Entropy of a four-state model with exclusions up to second neighbours on the square lattice

Each site of the infinite square lattice is in one of the states a, b, c, d. Nearest neighbours may not form the pairs ad, bb, cc or cd, and diagonal neighbours may not form the pairs aa, bb or dd, in either order. All allowed configurations have weight 1. Bound κ = lim Z^(1/N), where Z sums these weights on a rectangle of N sites with free boundaries. The entropy per site is ln κ.

Bounds are rounded outwards (lower ones down, upper ones up), and the gaps between them come from the printed numbers.

Let λₙ and μₙ be the growth factors of Z per row on an open strip and on a cylinder, with rows of n sites. Building Z column by column instead uses a matrix S that is symmetric, because the weights are mirror symmetric. Rayleigh's principle for S, with half of a strip as trial vector, gives κ^(n−m) ≥ λₙ/λₘ for odd m < n, and tr Sⁿ gives κⁿ ≤ μₙ for even n (Calkin–Wilf).

Each growth factor is the top eigenvalue of a transfer matrix T. Rows equivalent under spatial symmetry form one class, as do those joined by a slash, which continue alike. Entry (i, j) sums the weights of all rows of class j that can follow one of class i. Rows that are forbidden, or that nothing can follow, are left out.

Strip of 1, on a, b, c, d: T = [1 1 1 0; 1 0 1 1; 1 1 0 0; 0 1 0 1] has the characteristic factor x⁴ − 2x³ − 3x² + 3x + 2, so λ₁ ≈ 2.5962.
Strip of 2, on aa, ab, ac, bc: T = [0 0 0 2; 0 0 1 0; 0 1 0 1; 1 0 1 0] has the characteristic factor x⁴ − 4x² + 2, so λ₂ ≈ 1.8478. Closing it changes nothing, so μ₂ = λ₂.
Strip of 3, on aaa, aac, aba/abc, aca, bab, bac, bcb, cac, cbc: T = [0 0 0 0 0 0 1 0 1; 0 0 0 0 0 0 1 0 0; 0 0 0 1 0 0 0 0 0; 0 0 3 0 0 0 0 0 1; 0 0 0 0 0 0 0 1 0; 0 0 0 0 0 1 0 0 0; 1 2 0 0 0 0 0 1 0; 0 0 0 0 1 0 1 0 0; 1 0 0 1 0 0 0 0 0] has the characteristic factor x⁸ − 10x⁶ + 30x⁴ − 26x² + 6, so λ₃ ≈ 2.2262.
Strip of 4, on aaaa, aaac, aaca, abab/babc, abac/cabc, abcb, acab, acac, bcbc: T = [0 0 0 0 0 0 0 0 2; 0 0 0 0 0 0 0 0 1; 0 0 0 0 0 1 0 0 1; 0 0 0 0 0 0 0 1 0; 0 0 0 0 0 0 1 0 0; 0 0 1 0 0 0 0 1 0; 0 0 0 0 2 0 0 0 0; 0 0 0 2 0 1 0 0 1; 1 1 1 0 0 0 0 1 0] has the characteristic factor x⁶ − 9x⁴ + 16x² − 6, so λ₄ ≈ 2.6012.
Cylinder of 4, on aaaa, aaac, abab/abcb, abac, acac, bcbc: T = [0 0 0 0 0 2; 0 0 0 0 0 1; 0 0 0 0 1 0; 0 0 0 1 0 0; 0 0 3 0 0 1; 1 2 0 0 1 0] has the characteristic factor x² − 6, so μ₄ = √6 ≈ 2.4495.

Each eigenvalue lies between a Rayleigh quotient and the largest ratio (Tv)ᵢ/vᵢ of a positive vector (Collatz–Wielandt), and what follows uses those enclosures unrounded, or the exact values. The table takes the best m, and gives the least gap so far in ln κ over the entropy, Δ ≈ 0.20 per site.
n | m | κ ≥ | κ ≤ | gap/Δ | time
2 | 1 | 0.7117 | 1.3594 | 324% | <0.01 s
3 | 1 | 0.9260 | – | 192% | <0.01 s
4 | 3 | 1.1684 | 1.2511 | 34% | <0.01 s
5 | 3 | 1.1935 | – | 24% | <0.01 s
6 | 5 | 1.2031 | 1.2320 | 12% | 0.04 s
7 | 5 | 1.2135 | – | 7.6% | 0.06 s
8 | 7 | 1.2176 | 1.2276 | 4.1% | 2 s
9 | 7 | 1.2214 | – | 2.5% | 3 s

Parity matters here: μ₃ = 0. The trial vector may also weight the states a, b, c, d along each side of the strip: (1, 50, 2, 0) lifts √(λ₃/λ₁) from 0.9260 to 1.2188, and (1, 50, 2, 1) lifts √(λ₅/λ₃) from 1.1935 to 1.2259.

Altogether 1.2259 ≤ κ ≤ 1.2276, so 0.2036 ≤ ln κ ≤ 0.2051. With activities exp(∓0.2) for state a, μ₈ gives κ ≤ 1.1420 and κ ≤ 1.3222. By convexity, with κ ≥ 1.2259, its share ρ of the sites obeys 0.354 ≤ ρ ≤ 0.379.